Bounds on the pair-binding energy of a star with 5 arms in the attractive Hubbard model

The six sites have one orbital each, and the five bonds are 1–2, 1–3, 1–4, 1–5 and 1–6. The Hamiltonian is H = −t Σ hᵢⱼ + U Σ nᵢ↑nᵢ↓, where hᵢⱼ = Σσ (c†ᵢσ cⱼσ + h.c.) hops along a bond. Here t = 1 and U = −8, so energies are in units of t.

E(N) is the lowest energy of this finite lattice model with N electrons and any spin. We bound Δ = E(6) + E(4) − 2E(5).

Bounds are rounded outwards (lower ones down, upper ones up, after a tiny safety margin that can shift even round values). Differences and percentages come from the printed numbers.

The one-electron levels are ±2.236 and 0 (four times), so five free electrons leave an open shell, with three in the four orbitals at 0.

energy | N = 4 | N = 5 | N = 6 | second difference
free electrons | −4.472 | −4.472 | −4.472 | 0.000
least interaction energy | −16 | −16 | −24 | −8
best determinant found (upper bounds) | −16.990 | −18.388 | −24.760 | −4.974
numerical eigenvector (upper bounds) | −17.403 | −18.768 | −25.403 | −5.270

The numerical eigenvectors have spins 0, 1/2 and 0. To prove Δ < 0, a lower bound on E(5) must exceed the mean of its neighbours' upper bounds, −21.403. For each N we minimize ⟨H⟩ over moments for which ⟨A†B⟩ is a positive semidefinite matrix and ⟨A†(Σnᵢ − N)⟩ = 0, averaging over the 120 permutations of the sites that preserve H, and verify the dual solution in interval arithmetic. For N = 5 every multiplet has a member with total Sᶻ = ½, so that is fixed too. At odd N, operators that lead to an impossible sector are set to annihilate the state. Rung 0 draws A and B from 1, cᵢσ, nᵢ, nᵢ↑nᵢ↓, cᵢ↑cᵢ↓ and the spins Sᵢ, and each later rung adds a family, all together with adjoints, spin-rotated images and i ↔ j.

rung | added | most moments | seconds | E(4) ≥ | E(5) ≥ | E(6) ≥ | Δ ≥ | Δ ≤
0 | – | 29 | 0.1 | −20.473 | −20.473 | −28.473 | −11.410 | −1.860
1 | nᵢ↓cᵢ↑ on the 6 sites | 39 | 0.1 | −17.884 | −19.161 | −26.001 | −6.349 | −4.484
2 | c†ⱼ↓cᵢ↑cᵢ↓ on the 5 bonds | 52 | 0.2 | −17.539 | −18.900 | −25.556 | −5.559 | −5.006
3 | nᵢcⱼ↑ on the 5 bonds | 65 | 0.2 | −17.418 | −18.807 | −25.420 | −5.302 | −5.192
4 | c†ᵢσ cⱼσ′ and cᵢσ cⱼσ′ on the 5 bonds | 74 | 0.3 | −17.418 | −18.798 | −25.420 | −5.302 | −5.210
5 | c†ₖ↓cᵢ↑cᵢ↓ on the 10 pairs i, k two bonds apart | 93 | 0.4 | −17.409 | −18.785 | −25.411 | −5.284 | −5.236
6 | nᵢcₖ↑ on the 10 pairs i, k two bonds apart | 106 | 0.5 | −17.407 | −18.781 | −25.410 | −5.281 | −5.244

Rung 0 is the first to prove Δ < 0, so no chemical potential makes N = 5 the ground state. Moving one electron between two separate copies that hold 5 each lowers their total energy by 5.244 to 5.281. Rung 2 shows that the determinants' −4.974 is too high. The last brackets on the three energies are 0.004, 0.013 and 0.007 wide, which makes that on Δ 0.037 wide, or 0.70% of the trial states' |Δ|.

Rung 6 gives these bounds when it is told less about the sector. With only the mean number fixed, it admits an equal mixture of 4 and 6 electrons, so no list of operators could prove Δ < 0.

rung 6 with | E(4) ≥ | E(5) ≥ | E(6) ≥ | Δ ≥ | Δ ≤
no condition on Sᶻ | −17.407 | −21.409 | −25.410 | −5.281 | 0.012
only ⟨Σnᵢ⟩ = N | −17.412 | −21.413 | −25.413 | −5.289 | 0.020

These are some of the last rung's uncertified moments, with the symmetry-averaged trial states' in brackets.

moment | N = 4 | N = 5 | N = 6
⟨n₁⟩ | 1.270 (1.276) | 0.970 (0.970) | 1.000 (1.000)
⟨n₂⟩ | 0.546 (0.545) | 0.806 (0.806) | 1.000 (1.000)
Σ⟨nᵢ↑nᵢ↓⟩ | 1.848 (1.848) | 1.943 (1.943) | 2.847 (2.848)

Around other electron numbers, rung 6 gives:

N | E(N) ≥ | E(N) ≤ | Δ ≥ | trial Δ | Δ ≤
2 | −9.404 | −9.403 | – | – | –
3 | −10.647 | −10.630 | −5.551 | −5.546 | −5.512
4 | −17.407 | −17.403 | 5.378 | 5.408 | 5.416
5 | −18.781 | −18.768 | −5.281 | −5.270 | −5.244
6 | −25.410 | −25.403 | 5.244 | 5.270 | 5.284
7 | −26.781 | −26.768 | −5.281 | −5.270 | −5.244
8 | −33.407 | −33.403 | 5.378 | 5.408 | 5.416
9 | −34.647 | −34.630 | – | – | –